Choosing N-representability conditions beyond P, Q and G: 8 electrons in 6 orbitals of the cyanate ion with its N–C bond stretched to 1.85 Å

The cyanate ion (CNO⁻, SMILES N#C[O-]), with its N–C bond stretched from 1.17 to 1.85 Å. It lies along z. Bond lengths in Å: C–O 1.21. We keep 8 electrons in 6 localized RHF/cc-pVDZ orbitals, and freeze the other 14. Filled in the mean field: 1 = s(N), 2 = πx(C–O), 3 = px(N), 4 = py(N). Empty: 5 = πx*(C–O), 6 = πy*(C–O).

H = Σ h_pq E_pq + ½ Σ (pq|rs)(E_pq E_rs − δ_qr E_ps), where E_pq = a_p†a_q + b_p†b_q, and a and b annihilate up and down electrons. Our bounds are for this finite model, defined by these rounded integrals, with h_pq = h_qp, (pq|rs) = (qp|rs) = (rs|pq) and all others zero. All energies are in millihartree.
h11 = −3712, h22 = −2206, h33 = −3038, h44 = −3038, h55 = −2155, h66 = −2201, h23 = 8, h25 = −108, h35 = 356, h46 = 349
(11|11) = 681, (11|22) = 182, (11|33) = 579, (11|44) = 579, (11|55) = 298, (11|66) = 298, (22|22) = 654, (22|33) = 207, (22|44) = 205, (22|55) = 460, (22|66) = 433, (33|33) = 548, (33|44) = 498, (33|55) = 322, (33|66) = 308, (44|44) = 548, (44|55) = 308, (44|66) = 322, (55|55) = 518, (55|66) = 476, (66|66) = 518
(12|12) = 1, (13|13) = 110, (14|14) = 110, (15|15) = 18, (16|16) = 18, (23|23) = 7, (24|24) = 1, (25|25) = 109, (26|26) = 10, (34|34) = 25, (35|35) = 69, (36|36) = 6, (45|45) = 6, (46|46) = 69, (56|56) = 21
(11|23) = −13, (11|25) = 39, (11|35) = −129, (11|46) = −129, (22|23) = −13, (22|25) = −119, (22|35) = 74, (22|46) = 67, (33|23) = −8, (33|25) = 43, (33|35) = −101, (33|46) = −86, (44|23) = −6, (44|25) = 39, (44|35) = −86, (44|46) = −101, (55|23) = 16, (55|25) = 33, (55|35) = 61, (55|46) = 52, (66|23) = 13, (66|25) = 24, (66|35) = 52, (66|46) = 61
(12|13) = −7, (12|15) = 3, (13|15) = −44, (14|16) = −44, (23|25) = 23, (23|35) = 12, (23|46) = 9, (24|26) = 2, (24|34) = −1, (24|36) = 1, (24|45) = 1, (24|56) = 2, (25|35) = 4, (25|46) = 1, (26|34) = 2, (26|36) = 2, (26|45) = 2, (26|56) = 4, (34|36) = −8, (34|45) = −8, (34|56) = 7, (35|46) = 58, (36|45) = 6, (36|56) = 5, (45|56) = 5

How cheaply can we bound the energy E of the lowest singlet to within 0.1? The variational 2-RDM (two-electron reduced density matrix) lower bound, or bootstrap, is a semidefinite program. Its unknowns are the one- and two-body moments (expectation values), and it minimizes ⟨H⟩ under conditions that the true state meets. The moments that it finds, the minimizer, need not be those of any state. They can be taken real, and averaged over spin rotations and the changes of orbitals' signs that leave H unchanged. We start with the sum rules ⟨N⟩ = 8, ⟨E_pq N⟩ = 8⟨E_pq⟩ and ⟨S²⟩ = 0, and with ⟨O†O⟩ ≥ 0 for every O that removes two electrons (the P condition), adds two (Q) or moves one (G). At each step we try further conditions, going on to larger ones, up to a limit, if none gains much. We shortlist them by their results, and from that list keep the cheapest that meets the target, or else the cheapest that gains at least half as much as the best.

For orbital 1, say, α1 = a1†a1, β1 = b1†b1, α1′ = 1 − α1, n1 = E11, m1 = 2 − n1, S1 is its spin, and z1, s1 and d1 project on zero, single and double occupation. A configuration lists the number of electrons in each orbital. The upper bound comes from a trial state, here the lowest singlet eigenvector, at −13107.719. Its main configurations, with their weights rounded down, are 222200 92.2%, 221111 2.6%, 222101 1.3%, 222002 1.0%, 202220 0.87%, 220220 0.72%. Numbers are computed in floating point unless they are called proved. Proved bounds are rounded outwards. Unproved energies and gains can be off by 1 in their last digit, as we round them so that they add up. Working uses the printed numbers, an expectation value given without working uses the unrounded moments, and a 0 may be a small number rounded.

Step 1. P, Q and G give −13108.641, which leaves a gap of 0.922. We show a few of the moments, rounded, in units of 10⁻⁴. We mostly pick ones that differ a lot from the trial state's, or that a test below depends on.
moment | meaning | trial state | minimizer
d6 | πy*(C–O) doubly occupied | 132 | 186
z2 | πx(C–O) empty | 95 | 103
m2m3 | holes in πx(C–O) times holes in px(N) | 2 | 114
m2n6 | holes in πx(C–O) times electrons in πy*(C–O) | 30 | 241
S4·S6 | spin correlation of py(N) and πy*(C–O) | −319 | −315
E52² | a pair from πx(C–O) to πx*(C–O) | −1878 | −1954
E24E65 | electrons from py(N) to πx(C–O) and from πx*(C–O) to πy*(C–O) | −36 | −131
Against the trial state, the minimizer changes the terms of H that move no electrons by +1.18. Among the others, it saves most on moving a pair from πx(C–O) to πx*(C–O) (−0.83), then a pair from px(N) to πx*(C–O) (−0.57), then a pair from py(N) to πy*(C–O) (−0.30).
With K = n5 + n6 electrons excited, ⟨K(K − 1)⟩/⟨K⟩ would be 1 for double excitations alone. It is 0.98 in the trial state and 1.23 in the minimizer, whose excitations come in larger bunches.

Erdahl's T1 condition is ⟨O†O + OO†⟩ ≥ 0 for any sum O of products of three annihilators. The three-body terms cancel. T2 is like T1, but for products of a creator followed by two annihilators. The negative eigenvalues of the whole T1 matrix, over spin orbitals, add up to −485 in those units, with most weight on products of the orbitals 256 (27%), 235 (13%), 355 (9%) and 466 (7%). Those of T2 add up to −3282, led by 2†35 (6%), 2†26 (5%), 4†25 (5%) and 5†26 (4%).

To find the numbered tests, we scan thousands of simple inequalities at the minimizer, and pick a few that it breaks, favouring short ones with a large estimated gain.

(1) This tests the amplitude for moving two electrons from py(N) and πx*(C–O) to πx(C–O) and πy*(C–O) with the T2 operators u = b2†a2a5 and v = b4†a2a6, writing (u,v) for ⟨u†v + vu†⟩.
(u,u) = ⟨α2β2′α5 + α2′β2α5′⟩ = ⟨½ m2 − z2 + ⅔ S2·S5⟩ = ½(225) − 103 + ⅔(−10) ≈ 2.8
(v,v) = ⟨α2β4′α6 + α2′β4α6′⟩ = ⟨½ m2 − ¼ m2m4 − ¼ m2n6 + ¼ m4n6 + ⅓ S2·S4 + ⅓ S2·S6 + ⅓ S4·S6⟩ = ½(225) − ¼(126) − ¼(241) + ¼(1011) + ⅓(0) + ⅓(−3) + ⅓(−315) = 167.5
(u,v) = ⟨−a6†b2†b4a5⟩ = ⟨−⅓ E24E65 − ⅙ E64E25⟩ = −⅓(−131) − ⅙(10) = 42
For O = 6u − v, (O,O) = 36(2.8) + 167.5 − 12(42) ≈ −236, which is impossible. The trial state gives 135. Mixing in 236/371 ≈ 64% of the trial state would repair it, so alone it can close at most that much of the gap.

(2) The spin of py(N) can couple to πy*(C–O) only while that holds one electron, and S4·S6 is −¾ in a singlet and ¼ in a triplet. So S4·S6 ≥ −¾ s6.
⟨¾ s6 + S4·S6⟩ = ¾(404) + (−315) = −12, which is impossible. The trial state gives 2.6.

Braces limit O to some orbitals. Three sets in braces give the orbitals for each of O's three factors. Doublet or quartet limits O to that spin. We can ask that a few orbitals have a positive reduced density matrix, with only the electron numbers and spins that the other orbitals can complete. Its higher moments are new unknowns, shared with any other condition on those orbitals.
A condition's cost is its number of Lagrange multipliers: one for an equation or inequality, and r(r + 1)/2 for each spin block with r rows, which makes 2034 for P, Q and G. Its least eigenvalue is that of its matrix at the current minimizer, in the moments' units, with a row for each distinct product of operators. Its gain is the rise in the bound when we add it and solve again. A density matrix has a row for each allowed state. Higher moments are chosen to make the least eigenvalue as large as possible, even where kept conditions share them.
To search for good orbitals for a type of condition, we estimate the gains of many choices, solve with up to three of the most promising, and list the best. Other candidates may just take the orbitals of a numbered test. In all we solve with 18 conditions, and list 8.
condition | cost | least eigenvalue | gain
(1) alone | 1 | – | 0.071
density matrix of {4,6} | 15 | −2.0 | 0.005
T1 on {2,3,5} | 37 | −11 | 0.095
quartet T2 on {2,3,5} | 45 | −27 | 0.229
T2 on {2,4}†{2}{5,6} | 46 | −7.0 | 0.072
quartet T2 on {2,3,4,6}†{2,5,6}{3,5,6} | 300 | −45 | 0.436
T2 on {2,3,5}†{2,5}{2,3,5} | 345 | −38 | 0.312
T2 on {2,3,5} | 423 | −39 | 0.324
We keep quartet T2 on {2,3,5}, and the gap falls to 0.693.

Step 2.
moment | meaning | trial state | minimizer
m2m4 | holes in πx(C–O) times holes in py(N) | 26 | 109
m2n6 | holes in πx(C–O) times electrons in πy*(C–O) | 30 | 130
m4n6 | holes in py(N) times electrons in πy*(C–O) | 951 | 1018
E64² | a pair from py(N) to πy*(C–O) | −1919 | −2001
E24E65 | electrons from py(N) to πx(C–O) and from πx*(C–O) to πy*(C–O) | −36 | −133

The negative eigenvalues of T1 add up to −250, led by 256 (17%), 466 (13%), 235 (12%) and 245 (8%). Those of T2 add up to −1371, led by 2†26 (7%), 4†25 (7%), 6†25 (6%) and 2†25 (5%).

(3) This tests the amplitude for moving two electrons from py(N) and πx*(C–O) to πx(C–O) and πy*(C–O) with the T2 operators u = b2†a2a5, v = b3†a4a6 and w = b4†a2a6.
(u,u) = ⟨α2β2′α5 + α2′β2α5′⟩ = ⟨½ m2 − z2 + ⅔ S2·S5⟩ = ½(218) − 100 + ⅔(−10) ≈ 2.3
(v,v) = ⟨β3′α4α6 + β3α4′α6′⟩ = ⟨½ m4 − ¼ m3m4 + ¼ m3n6 − ¼ m4n6 + ⅓ S3·S4 + ⅓ S3·S6 + ⅓ S4·S6⟩ = ½(720) − ¼(341) + ¼(360) − ¼(1018) + ⅓(−27) + ⅓(17) + ⅓(−317) = 1.25
(w,w) = ⟨α2β4′α6 + α2′β4α6′⟩ = ⟨½ m2 − ¼ m2m4 − ¼ m2n6 + ¼ m4n6 + ⅓ S2·S4 + ⅓ S2·S6 + ⅓ S4·S6⟩ = ½(218) − ¼(109) − ¼(130) + ¼(1018) + ⅓(−1) + ⅓(−2) + ⅓(−317) ≈ 197
(u,v) = 0
(u,w) = ⟨−a6†b2†b4a5⟩ = ⟨−⅓ E24E65 − ⅙ E64E25⟩ = −⅓(−133) − ⅙(12) ≈ 42
(v,w) = ⟨−a4†b4†b3a2⟩ = ⟨−½ E42E43⟩ = −½(22) = −11
For O = 6u − 2v − w, (O,O) = 36(2.3) + 4(1.25) + 197 − 24(0) − 12(42) + 4(−11) ≈ −263, which is impossible. The trial state gives 118.

(4) X = n6 − m4, the electrons in py(N) and πy*(C–O) less 2, takes integer values, so X² ≥ X.
⟨X⟩ = ⟨n6 − m4⟩ = 20
⟨X²⟩ = ⟨m4 + n6 + 2 z4 + 2 d6 − 2 m4n6⟩ = 12
⟨½X(X − 1)⟩ = ½(12) − ½(20) = −4, which is impossible. The trial state gives 2.3.

T2′ extends T2 by letting each of its two squares add its own single annihilators, on any of the same orbitals, to O. A triangle inequality says that the probabilities of an occupation pattern on three spin orbitals and of its opposite have a nonnegative sum.
We solve with 18 conditions, and list 9.
condition | cost | least eigenvalue | gain
(3) with any coefficients | 6 | −6.9 | 0.113
density matrix of {4,6} | 15 | −0.51 | 0.004
quartet T2 on {2,3,4}†{2,5,6}{4,5,6} | 171 | −11 | 0.201
T1 on {2,3,5,6} | 220 | −8.1 | 0.077
quartet T2 on {2,3,4,6}†{2,5,6}{3,5,6} | 300 | −23 | 0.247
quartet T2 on {2,4,5,6} | 300 | −14 | 0.243
T2 on {2,3,4,5}†{2}{4,5,6} | 378 | −12 | 0.179
all triangle inequalities | 440 | −0.37 | 0.000
T2′ on {2,4,5,6}†{2}{2,5,6} | 442 | −14 | 0.185
We keep quartet T2 on {2,3,4}†{2,5,6}{4,5,6}, and the gap falls to 0.492.

Step 3.
moment | meaning | trial state | minimizer
m2m4 | holes in πx(C–O) times holes in py(N) | 26 | 73
m2n6 | holes in πx(C–O) times electrons in πy*(C–O) | 30 | 91
E53² | a pair from px(N) to πx*(C–O) | −1520 | −1626
E52n6 | an electron from πx(C–O) to πx*(C–O), times electrons in πy*(C–O) | 78 | 110
E62E65 | electrons from πx(C–O) to πy*(C–O) and from πx*(C–O) to πy*(C–O) | −10 | −55

The negative eigenvalues of T1 add up to −185, led by 466 (17%), 235 (16%), 256 (10%) and 245 (9%). Those of T2 add up to −882, led by 6†25 (8%), 2†26 (8%), 4†25 (6%) and 2†46 (5%).

(5) This tests the amplitude for moving an electron from πx(C–O) to πx*(C–O) with the T2 operators u = b2†a2a6, v = b5†a2a6, w = b3†a2a4 and x = b6†a2a5.
(u,u) = ⟨α2β2′α6 + α2′β2α6′⟩ = ⟨½ m2 − z2 + ⅔ S2·S6⟩ = 6
(v,v) = ⟨α2β5′α6 + α2′β5α6′⟩ = ⟨½ n6 + ¼ m2n5 − ¼ m2n6 − ¼ n5n6 + ⅓ S2·S5 + ⅓ S2·S6 + ⅓ S5·S6⟩ = 325
(w,w) = ⟨α2β3′α4 + α2′β3α4′⟩ = ⟨½ m3 − ¼ m2m3 + ¼ m2m4 − ¼ m3m4 + ⅓ S2·S3 + ⅓ S2·S4 + ⅓ S3·S4⟩ = 188
(x,x) = ⟨α2α5β6′ + α2′α5′β6⟩ = ⟨½ n5 − ¼ m2n5 + ¼ m2n6 − ¼ n5n6 + ⅓ S2·S5 + ⅓ S2·S6 + ⅓ S5·S6⟩ = 170
(u,v) = ⟨b5†b2α2′ − b5†b2α6⟩ = ⟨½ E52m2 − ⅓ E52n6 − ⅙ E62E56⟩ = −47
(u,w) = ⟨−a6†b3†b2a4⟩ = ⟨−⅓ E32E64 − ⅙ E62E34⟩ = 15
(u,x) = ⟨−a6†b6†b2a5⟩ = ⟨−½ E62E65⟩ = 28
(v,w) = ⟨−a6†b3†b5a4⟩ = ⟨−⅙ E34E65 − ⅓ E64E35⟩ = −198
(v,x) = ⟨−a6†b6†b5a5⟩ = ⟨−½ E65²⟩ = −17
(w,x) = ⟨−a4†b6†b3a5⟩ = ⟨−⅙ E43E65 − ⅓ E63E45⟩ = 12
For O = 9u + 2v + w − x, (O,O) = 81(6) + 4(325) + 188 + 170 + 36(−47) + 18(15) − 18(28) + 4(−198) − 4(−17) − 2(12) = −530, which is impossible. The trial state gives 243. So alone it can close at most 530/773 ≈ 69% of the gap.

(6) This tests the amplitude for moving two electrons from py(N) and πx*(C–O) to px(N) and πy*(C–O) with the T1 operators u = a4a6b6, v = b2a4a5 and w = b2a3a6.
(u,u) = ⟨α4α6β6 + α4′α6′β6′⟩ = ⟨½ m4 + d6 − ½ m4n6⟩ = ½(709) + 150 − ½(999) = 5
(v,v) = ⟨β2α4α5 + β2′α4′α5′⟩ = ⟨½ n5 + ¼ m2m4 − ¼ m2n5 − ¼ m4n5 − ⅓ S2·S4 − ⅓ S2·S5 + ⅓ S4·S5⟩ = ½(733) + ¼(73) − ¼(409) − ¼(397) − ⅓(3) − ⅓(−9) + ⅓(8) ≈ 188
(w,w) = ⟨β2α3α6 + β2′α3′α6′⟩ = ⟨½ n6 + ¼ m2m3 − ¼ m2n6 − ¼ m3n6 − ⅓ S2·S3 − ⅓ S2·S6 + ⅓ S3·S6⟩ = ½(724) + ¼(14) − ¼(91) − ¼(354) − ⅓(−3) − ⅓(−5) + ⅓(19) ≈ 263
(u,v) = ⟨a6†b6†b2a5⟩ = ⟨½ E62E65⟩ = ½(−55) = −27.5
(u,w) = ⟨a4†b6†b2a3⟩ = ⟨⅙ E42E63 + ⅓ E62E43⟩ = ⅙(2) + ⅓(5) = 2
(v,w) = ⟨a3†a6†a5a4⟩ = ⟨⅙ E34E65 − ⅙ E64E35⟩ = ⅙(−461) − ⅙(825) ≈ −214
For O = 5u + 4v + 3w, (O,O) = 25(5) + 16(188) + 9(263) + 40(−27.5) + 30(2) + 24(−214) = −676, which is impossible. The trial state gives 245. So alone it can close at most 676/921 ≈ 73% of the gap.

We solve with 18 conditions, and list 10.
condition | cost | least eigenvalue | gain
(5) alone | 1 | – | 0.023
(6) alone | 1 | – | 0.016
(6) with any coefficients | 6 | −14 | 0.016
(5) with any coefficients | 10 | −6.2 | 0.029
T1 on {2,3,5} | 37 | −4.3 | 0.007
T2 on {1,2} | 39 | −0.01 | 0.000
T1 on {2,6}{3,4}{5,6} | 126 | −20 | 0.018
quartet T2 on {2,3,4,6}†{2,5,6}{3,5,6} | 300 | −23 | 0.104
quartet T2 on {2,3,5,6}†{2,5,6}{4,5,6} | 300 | −10 | 0.119
T2′ on {2,5,6}†{2,5}{5,6} | 423 | −4.9 | 0.058
We keep quartet T2 on {2,3,5,6}†{2,5,6}{4,5,6}, and the gap falls to 0.373.

Step 4.
moment | meaning | trial state | minimizer
m2m4 | holes in πx(C–O) times holes in py(N) | 26 | 77
m2n6 | holes in πx(C–O) times electrons in πy*(C–O) | 30 | 95
n5n6 | electrons in πx*(C–O) times electrons in πy*(C–O) | 377 | 429
E53² | a pair from px(N) to πx*(C–O) | −1520 | −1586
E64² | a pair from py(N) to πy*(C–O) | −1919 | −1981
Against the trial state, the minimizer changes the terms of H that move no electrons by +0.42. Among the others, it saves most on moving a pair from px(N) to πx*(C–O) (−0.45), then a pair from py(N) to πy*(C–O) (−0.43), then a pair from πx(C–O) to πx*(C–O) (−0.24).

The negative eigenvalues of T1 add up to −65, led by 355 (14%), 235 (13%), 255 (13%) and 256 (12%). Those of T2 add up to −404, led by 2†25 (7%), 2†26 (6%), 4†25 (6%) and 2†35 (5%).

We solve with 22 conditions, and list 11.
condition | cost | least eigenvalue | gain
T2 on {1,2} | 39 | −0.01 | 0.000
quartet T2 on {1,2,6} | 45 | −0.01 | 0.000
T2′ on {2,3}†{5}{2,3} | 115 | −0.95 | 0.009
quartet T2 on {2,3,4,6}†{2,5,6}{3,5,6} | 300 | −4.0 | 0.081
T2 on {2,3}†{4,6}{2,3,5} | 378 | −7.8 | 0.081
T1 on {2,5}{2,3,6}{2,3,4,5} | 423 | −3.8 | 0.062
T2 on {2,3,5} | 423 | −3.9 | 0.050
all triangle inequalities | 440 | −0.01 | 0.000
density matrix of {2,4,5,6} | 507 | −1.3 | 0.193
T2 on {2,3,4}†{2,5}{2,3,5,6} | 786 | −3.8 | 0.073
T1 on {2,3,4,5,6} | 875 | −8.6 | 0.147
We keep the density matrix of {2,4,5,6}, and the gap falls to 0.180.

Step 5. The unit is now 10⁻⁵.
moment | meaning | trial state | minimizer
d6 | πy*(C–O) doubly occupied | 1322 | 1371
n6 | electrons in πy*(C–O) | 6938 | 7020
S3·S4 | spin correlation of px(N) and py(N) | −171 | −192
E53² | a pair from px(N) to πx*(C–O) | −15204 | −15599
E64² | a pair from py(N) to πy*(C–O) | −19190 | −19538

The negative eigenvalues of T1 add up to −393, led by 256 (18%), 466 (16%), 366 (9%) and 356 (7%). Those of T2 add up to −2109, led by 4†25 (8%), 2†26 (7%), 3†25 (6%) and 6†25 (5%).

We solve with 16 conditions, and list 8.
condition | cost | least eigenvalue | gain
T2 on {1,4} | 39 | −0.03 | 0.000
quartet T2 on {2,3,4,5} | 300 | −8.5 | 0.018
quartet T2 on {2,3,5,6}†{2,4,5,6}{3,4,5,6} | 820 | −29 | 0.052
T2 on {2,3,5}†{4,6}{2,3,5} | 837 | −37 | 0.038
T1 on {2,3,4,5,6} | 875 | −56 | 0.050
T2′ on {2,3,4,5,6}†{2}{2,3,4,5} | 1155 | −26 | 0.039
T2 on {2,3,5,6} | 2380 | −21 | 0.020
all of T1 | 2695 | −61 | 0.059
We keep quartet T2 on {2,3,5,6}†{2,4,5,6}{3,4,5,6}, and the gap falls to 0.128.

Step 6.
moment | meaning | trial state | minimizer
S3·S4 | spin correlation of px(N) and py(N) | −171 | −197
S4·S5 | spin correlation of py(N) and πx*(C–O) | 131 | 151
S5·S6 | spin correlation of πx*(C–O) and πy*(C–O) | −157 | −182
E53² | a pair from px(N) to πx*(C–O) | −15204 | −15602
E64² | a pair from py(N) to πy*(C–O) | −19190 | −19421

The negative eigenvalues of T1 add up to −159, led by 466 (28%), 235 (14%), 366 (12%) and 455 (8%). Those of T2 add up to −666, led by 2†26 (10%), 3†25 (8%), 6†25 (7%) and 5†56 (5%).

We solve with 9 conditions, and list 5.
condition | cost | least eigenvalue | gain
T2 on {2,4,6}†{2,5}{3,5,6} | 681 | −9.7 | 0.001
T2 on {2,3,5,6} | 2380 | −0.55 | 0.000
all of T1 | 2695 | −41 | 0.016
T2 on {2,3,4,5,6}†{2,3,5}{2,3,4,5,6} | 6600 | −34 | 0.086
T2′ on {2,3,4,5,6}†{3,4,5}{2,3,4,6} | 7140 | −28 | 0.091
The last addition has cut the gain of T2 on {2,3,5,6} from 0.020 to 0.000. We keep T2 on {2,3,4,5,6}†{2,3,5}{2,3,4,5,6}, and the gap falls to 0.042.

These six additions cost 8443, and meet the target. Leaving out each addition in turn would lose 0.000, 0.000, 0.000, 0.018, 0.001 and 0.086. So quartet T2 on {2,3,5,6}†{2,4,5,6}{3,4,5,6}, the costliest that the target can spare, could now be dropped, which would save 820 and leave a gap of 0.043. For comparison, P, Q and G would leave 0.277 with all of T1 at a cost of 2695, or 0.010 with all of T2′ at a cost of 30201.

For the conditions that we kept, the Lagrange multipliers write H as a constant plus terms with nonnegative expectation values (a sum-of-squares certificate, too long to print). Rounding them and the trial state, checking in exact arithmetic and rounding the result outwards proves −13107.762 ≤ E ≤ −13107.719.
Evaluating the certificate in the trial state shows where the remaining gap is, rounded so as to add up: 0.006 in P, 0.008 in Q, 0.002 in G, 0.003 in the density matrix of {2,4,5,6}, 0.001 in quartet T2 on {2,3,5,6}†{2,4,5,6}{3,4,5,6} and 0.022 in T2 on {2,3,4,5,6}†{2,3,5}{2,3,4,5,6}. The other conditions have under 0.001 each.